A local energy with a node for a hindered plane rotor

(a) A plane rotor has H = −d²/dθ² + V with V = (1/4) cos 2θ + (1/4) cos 4θ, on 2π-periodic functions and in units of its rotational constant. E₀ < E₁ < … are its levels among states even in θ. Bound the excited level E₁.
(b) As in (a), with V = (1/2) cos 2θ + (1/4) cos 4θ.
(c) As in (a), with V = 4 cos 2θ + (1/4) cos 4θ.

Bounds are rounded outwards (lower ones down, upper ones up). Gaps and percentages come from the rounded numbers as printed.

(a) With c = cos θ ∈ [−1, 1], V = 2c⁴ − 3c²/2.

Let ξ = P exp(−∫W dθ) have one node in 0 < θ < π. States that vanish at ξ's node form a subspace of codimension one, on which Barta's argument works on each side, so E₁ ≥ inf U with U = Hξ/ξ = V + W′ − W² + (2WP′ − P″)/P. W is chosen to cancel the pole, and primes mean d/dθ.

Take P = c and W = 0. Then
  2WP′ − P″ = c
  V + W′ − W² = 2c⁴ − 3c²/2
  U = 2c⁴ − 3c²/2 + 1
  U − 23/32 = 2c⁴ − 3c²/2 + 9/32 = 2(c² − 3/8)² ≥ 0
so E₁ ≥ 23/32 > 0.718.

Take P = c and W = −(c/3) sin θ. Then
  2WP′ − P″ = 5c/3 − 2c³/3 = (5/3 − 2c²/3)c
  V + W′ − W² = 19c⁴/9 − 41c²/18 + 1/3
  U = 19c⁴/9 − 53c²/18 + 2
  U − 869/900 = 19c⁴/9 − 53c²/18 + 931/900 = (19/9)(c² − 7/10)² + c²/90 ≥ 0
so E₁ ≥ 869/900 > 0.965.

Upper bound. The eigenvalues of H on any two-dimensional subspace, its Ritz values, lie above E₀ and E₁ in turn. Take φ = 1 and the orthogonal χ = c. Matrix elements are taken as (g, Hh) = ∫(g′h′ + Vgh). Averaging over the normalized measure, ⟨cⁿ⁺²⟩/⟨cⁿ⟩ = (n + 1)/(n + 2) and odd moments vanish, so ⟨c²⟩ = 1/2, ⟨c⁴⟩ = 3/8 and ⟨c⁶⟩ = 5/16. Then
  (φ, Hφ) = ⟨2c⁴ − 3c²/2⟩ = 3/4 − 3/4 = 0
  (φ, Hχ) = ⟨2c⁵ − 3c³/2⟩ = 0
  (χ, Hχ) = ⟨2c⁶ − 3c⁴/2 − c² + 1⟩ = 5/8 − 9/16 − 1/2 + 1 = 9/16
  ‖χ‖² = ⟨c²⟩ = 1/2
The Ritz values solve E(E − 9/8) = 0, so E₀ ≤ 0 and E₁ ≤ 9/8 = 1.125.

So 0.965 ≤ E₁ ≤ 1.125, a gap of 14% of the spacing E₁ − E₀ (1.13). Numerically (uncertified) E₁ ≈ 1.1165. On the same scale the lower bounds 0.718 and 0.965 miss it by 35% and 13%, and the upper by 0.75%.

(b) With c = cos θ ∈ [−1, 1], V = 2c⁴ − c² − 1/4.

Take P = c and W = 0. Then
  2WP′ − P″ = c
  V + W′ − W² = 2c⁴ − c² − 1/4
  U = 2c⁴ − c² + 3/4
  U − 5/8 = 2c⁴ − c² + 1/8 = 2(c² − 1/4)² ≥ 0
so E₁ ≥ 5/8 = 0.625.

Take P = c and W = −(c/2) sin θ. Then
  2WP′ − P″ = 2c − c³ = (2 − c²)c
  V + W′ − W² = 9c⁴/4 − 9c²/4 + 1/4
  U = 9c⁴/4 − 13c²/4 + 9/4
  U − 43/40 = 9c⁴/4 − 13c²/4 + 47/40 = (9/4)(c² − 13/18)² + 1/720 ≥ 0
so E₁ ≥ 43/40 = 1.075.

Upper bound. Take φ = 1 and the orthogonal χ = c. Averaging over the normalized measure, ⟨cⁿ⁺²⟩/⟨cⁿ⟩ = (n + 1)/(n + 2) and odd moments vanish, so ⟨c²⟩ = 1/2, ⟨c⁴⟩ = 3/8 and ⟨c⁶⟩ = 5/16. Then
  (φ, Hφ) = ⟨2c⁴ − c² − 1/4⟩ = 3/4 − 1/2 − 1/4 = 0
  (φ, Hχ) = ⟨2c⁵ − c³ − c/4⟩ = 0
  (χ, Hχ) = ⟨2c⁶ − c⁴ − 5c²/4 + 1⟩ = 5/8 − 3/8 − 5/8 + 1 = 5/8
  ‖χ‖² = ⟨c²⟩ = 1/2
The Ritz values solve E(E − 5/4) = 0, so E₀ ≤ 0 and E₁ ≤ 5/4 = 1.25.

So 1.075 ≤ E₁ ≤ 1.250, a gap of 14% of the spacing E₁ − E₀ (1.26). Numerically (uncertified) E₁ ≈ 1.2314. On the same scale the lower bounds 0.625 and 1.075 miss it by 48% and 12%, and the upper by 1.5%.

(c) With c = cos θ ∈ [−1, 1], V = 2c⁴ + 6c² − 15/4.

Take P = c and W = −2c sin θ. Then
  2WP′ − P″ = 5c − 4c³ = (5 − 4c²)c
  V + W′ − W² = 6c⁴ − 2c² − 7/4
  U = 6c⁴ − 6c² + 13/4
  U − 7/4 = 6c⁴ − 6c² + 3/2 = 6(c² − 1/2)² ≥ 0
so E₁ ≥ 7/4 = 1.75.

Upper bound. Take φ = 1 and the orthogonal χ = c. Averaging over the normalized measure, ⟨cⁿ⁺²⟩/⟨cⁿ⟩ = (n + 1)/(n + 2) and odd moments vanish, so ⟨c²⟩ = 1/2, ⟨c⁴⟩ = 3/8 and ⟨c⁶⟩ = 5/16. Then
  (φ, Hφ) = ⟨2c⁴ + 6c² − 15/4⟩ = 3/4 + 3 − 15/4 = 0
  (φ, Hχ) = ⟨2c⁵ + 6c³ − 15c/4⟩ = 0
  (χ, Hχ) = ⟨2c⁶ + 6c⁴ − 19c²/4 + 1⟩ = 5/8 + 9/4 − 19/8 + 1 = 3/2
  ‖χ‖² = ⟨c²⟩ = 1/2
The Ritz values solve E(E − 3) = 0, so E₀ ≤ 0 and E₁ ≤ 3.

So 1.75 ≤ E₁ ≤ 3.00, a gap of 33% of the spacing E₁ − E₀ (3.78). Numerically (uncertified) E₁ ≈ 2.313. On the same scale the lower bound misses it by 15%, and the upper by 18%.